A two-electron ZnSe quantum dot in a magnetic field

Two electrons move in a continuous plane with ħω₀ = 2 meV of parabolic confinement and a perpendicular field of 2 T. ZnSe is modelled by one band with m* = 0.16, dielectric constant 9 and |g*| = 1.1, taking 1 hartree = 27211.4 meV and μ_B = 0.057884 meV/T as exact. Is the ground state a singlet or a triplet?

Bounds on ε, on energies and on the fields at which levels change order are rounded outwards (lower ones down, upper ones up). Percentages come from the printed bounds.

In meV, ½ħω_c = 0.057884 × 2/0.16 = 0.723550, ħω = √(2² + 0.723550²) = 2.12686, and the effective hartree is 27211.4 × 0.16/9² = 53.7509. So the relative motion is p² + r²/4 + λ/r with λ = √(53.7509/2.12686) = 5.02717. If λ/r raises its lowest level of angular momentum m by ε, the energy is 2.12686(2 + m + ε) − 0.723550m, less 1.1 × 0.057884 × 2 = 0.12734 for the triplets of odd m. Only m ≥ 0 can win.

In the free state, Bazley gives ε ≥ min(λ/⟨r⟩, 2), and first order ε ≤ λ⟨r⟩/(2m + 1). The tangent 1/r ≥ 3/2a − r²/2a³ leaves an oscillator.
m | ⟨r⟩ | Bazley | a | tangent | first order
0 | √(π/2) | 2.000 | 2.3 | 3.2786 + 1(√0.1736 − 1), so 2.695 | 6.301
1 | (3/2)√(π/2) | 2.000 | 2.5 | 3.0163 + 2(√0.3565 − 1), so 2.210 | 3.151
2 | (15/8)√(π/2) | 2.000 | 2.8 | 2.6931 + 3(√0.5420 − 1), so 1.901 | 2.363

Now let f be that state times n powers of r. Rayleigh–Ritz gives upper bounds, and the inner projection λ/r ≥ λ|g⟩⟨g|r|g⟩⁻¹⟨g|, on the functions g = (free Hamiltonian − energy)f, gives lower ones.
m | at λ = 0 | simple bounds | n = 8
0 | 4.254 | [9.985, 17.656] | [11.36759, 11.36760]
1 | 5.530 | [10.230, 12.232] | [11.01188, 11.01189]
2 | 7.060 | [11.314, 12.087] | [11.59193, 11.59194]
The tangent at a = 3.1 puts m = 3 above 11.927 even with the Zeeman term, and rises by about 1.0 for each further m. So the ground state is the m = 1 triplet, with the m = 0 singlet 0.35570 to 0.35572 meV higher. Of the listed m, the simple bounds would leave m = 0, 1 and 2 open.

The first five m have these energies at other fields, where a higher m may lie lower.
B (T) | ħω | λ | m = 0 | m = 1 | m = 2 | m = 3 | m = 4
0 | √(4 + 0²) = 2.000 | 5.184 | [10.835, 10.836] | [11.291, 11.292] | [12.382, 12.383] | [13.798, 13.799] | [15.391, 15.392]
0.5 | √(4 + 0.1809²) = 2.008 | 5.174 | [10.869, 10.870] | [11.115, 11.116] | [12.062, 12.063] | [13.273, 13.274] | [14.724, 14.725]
1 | √(4 + 0.3618²) = 2.032 | 5.143 | [10.971, 10.972] | [11.012, 11.013] | [11.827, 11.828] | [12.844, 12.845] | [14.167, 14.168]
3 | √(4 + 1.0853²) = 2.2755 | 4.860 | [11.984, 11.985] | [11.249, 11.250] | [11.632, 11.633] | [11.998, 11.999] | [12.939, 12.940]
4 | √(4 + 1.447²) = 2.469 | 4.666 | [12.773, 12.774] | [11.676, 11.677] | [11.894, 11.895] | [11.993, 11.994] | [12.807, 12.808]
6 | √(4 + 2.171²) = 2.952 | 4.267 | [14.701, 14.702] | [12.916, 12.917] | [12.877, 12.878] | [12.529, 12.530] | [13.179, 13.180]

These selected pairs of levels provably change order:
m | n | between (T) | width/upper end | time
0 and 1 | 2 | not resolved | – | –
0 and 1 | 3 | 1.044 and 1.127 | 7.4% | 0.22 s
0 and 1 | 4 | 1.09986 and 1.10013 | 0.025% | 0.22 s
0 and 1 | 6 | 1.09997 and 1.09998 | 0.00091% | 0.21 s
1 and 3 | 8 | 4.83638 and 4.83640 | 0.00041% | 0.23 s
1 and 2 | 8 | 5.64784 and 5.64785 | 0.00018% | 0.26 s